Freezing one spin at a time: a lower bound for a C₁₀H₁₀ dianion with one hexagon in the Hubbard model

The neutral parent is C₁₀H₁₀, with the SMILES [CH2]C(=C)c1ccccc1[CH2]. Its 10 carbons, numbered in that order, have one π orbital each, and the 10 bonds are 1–2–3, 4–5–…–10, 2–4 and 4–9. The Hamiltonian is H = −t Σ hᵢⱼ + U Σ nᵢ↑nᵢ↓, where hᵢⱼ = Σσ (c†ᵢσ cⱼσ + h.c.) hops along a bond. Here t = 1 and U = 1, so energies are in units of t.

We bound E₀, the lowest energy of this finite lattice model with 12 π electrons, from below using only 10×10 matrices.

Bounds are rounded outwards (lower ones down, upper ones up), unless marked “about”. Gaps and percentages come from the printed numbers.

The Hückel levels are ±2.2672, ±1.6035, ±1.2499, ±0.8524 and 0 (twice), so 12 free electrons close a shell below a gap of 0.8524. Minimizing the one-body part and the interaction separately gives about −9.95. From above, the best determinant found gives −8.2407 and a Lanczos vector of spin 0 over 44,100 determinants gives E₀ ≤ −8.3897, a correlation energy of 0.1490.

Every multiplet has a state with six electrons of each spin. Write H = H↑ + H↓, where H↑ has the up spins' one-body terms and half of the interaction. The down electrons don't move in H↑ (a Falicov–Kimball model), so its minimum is found by freezing them on six atoms, raising those by 0.5, and filling the lowest six levels. H↓ has the same minimum. There are 210 patterns, in 154 symmetry classes, and all were bounded in interval arithmetic in 0.01 s. These are the lowest eight and the highest two. A bond is cut if just one of its ends holds a frozen electron.

frozen on | equivalent patterns | bonds cut | moving electrons there | energy ≥
{2, 4, 5, 6, 7, 9} | 1 | 5 | 2.89 | −4.4701
{2, 5, 6, 7, 8, 9} | 1 | 6 | 2.89 | −4.4687
{2, 4, 5, 7, 8, 9} | 1 | 5 | 2.90 | −4.4653
{2, 4, 6, 7, 8, 9} | 1 | 5 | 2.95 | −4.4375
{2, 4, 5, 6, 8, 9} | 1 | 5 | 2.95 | −4.4375
{2, 4, 5, 6, 7, 8} | 1 | 4 | 3.00 | −4.4216
{4, 5, 6, 7, 8, 9} | 1 | 2 | 3.09 | −4.4008
{1, 2, 4, 5, 7, 9} | 2 | 6 | 3.02 | −4.3885
{1, 3, 6, 7, 8, 10} | 1 | 5 | 3.67 | −4.0708
{1, 3, 4, 6, 8, 10} | 1 | 10 | 3.63 | −4.0667

With {2, 4, 5, 6, 7, 9} frozen, the filled levels are −1.878, −1.327, −0.860, −0.550, 0 and 0.145, and the next is 1.192. Before rounding, the filled levels add up to the table's first energy, so E₀ ≥ 2×(−4.4701) = −8.9402. That closes 65% of the distance from −9.95 to the upper bound and leaves 369% of the correlation energy.

Nothing yet makes the frozen and the moving electrons share one density, as the two spins do at Sᶻ = 0 in any multiplet. Adding Σ wᵢ(nᵢ↑ − nᵢ↓) to H↑ and subtracting it from H↓ leaves H unchanged, and keeps the halves mirror images. A moving electron now pays wᵢ and a frozen one −wᵢ. The table gives mean densities per spin and atom for the pattern above, each rounded on its own, and tuned values of w, with w₁ = 0.

equivalent atoms | frozen | moving | trial state | w
1, 3 | 0 | 0.81 | 0.74 | 0
2 | 1 | 0.43 | 0.54 | −0.13
4 | 1 | 0.55 | 0.56 | −0.11
5 | 1 | 0.47 | 0.52 | −0.13
6 | 1 | 0.55 | 0.57 | −0.1
7 | 1 | 0.45 | 0.52 | −0.13
8 | 0 | 0.66 | 0.57 | −0.11
9 | 1 | 0.45 | 0.53 | −0.14
10 | 0 | 0.83 | 0.72 | −0.02

lowest patterns now | bonds cut | filled levels' sum ≥ | Σw over the pattern | energy ≥
{1, 3, 4, 6, 8, 9} | 8 | −4.6746 | −0.46 | −4.2146
{1, 3, 4, 5, 7, 10} | 8 | −4.6045 | −0.39 | −4.2145
{1, 3, 4, 6, 8, 10} | 10 | −4.5544 | −0.34 | −4.2144
{1, 3, 5, 7, 9, 10} | 8 | −4.6330 | −0.42 | −4.2130
{1, 3, 4, 6, 7, 10} | 8 | −4.5725 | −0.36 | −4.2125
{1, 2, 5, 7, 9, 10} | 8 | −4.7616 | −0.55 | −4.2116

So E₀ ≥ 2×(−4.2146) = −8.4292, and the gap shrinks by 93%, to 27% of the correlation energy. For other U and electron numbers N the same steps give:

U | N | a lowest pattern at w = 0 | bonds cut | E₀ ≥ | with tuned w | E₀ ≤ (determinant)
−4 | 12 | {1, 3, 4, 6, 8, 10} | 10 | −30.565 | −30.071 | −28.624
0.5 | 12 | {2, 4, 5, 6, 7, 9} | 5 | −10.413 | −10.153 | −10.088
2 | 12 | {2, 4, 5, 6, 7, 9} | 5 | −6.155 | −5.276 | −4.569
4 | 12 | {2, 4, 5, 6, 7, 9} | 5 | −1.064 | 0.008 | 1.865
8 | 12 | {2, 4, 5, 6, 7, 9} | 5 | 8.053 | 9.060 | 11.556
16 | 12 | {2, 4, 5, 6, 7, 9} | 5 | 24.869 | 25.521 | 28.059
1 | 10 | {1, 3, 5, 7, 9} | 9 | −10.089 | −10.089 | −9.705
1 | 14 | {2, 4, 5, 6, 7, 8, 9} | 3 | −5.834 | −5.396 | −5.232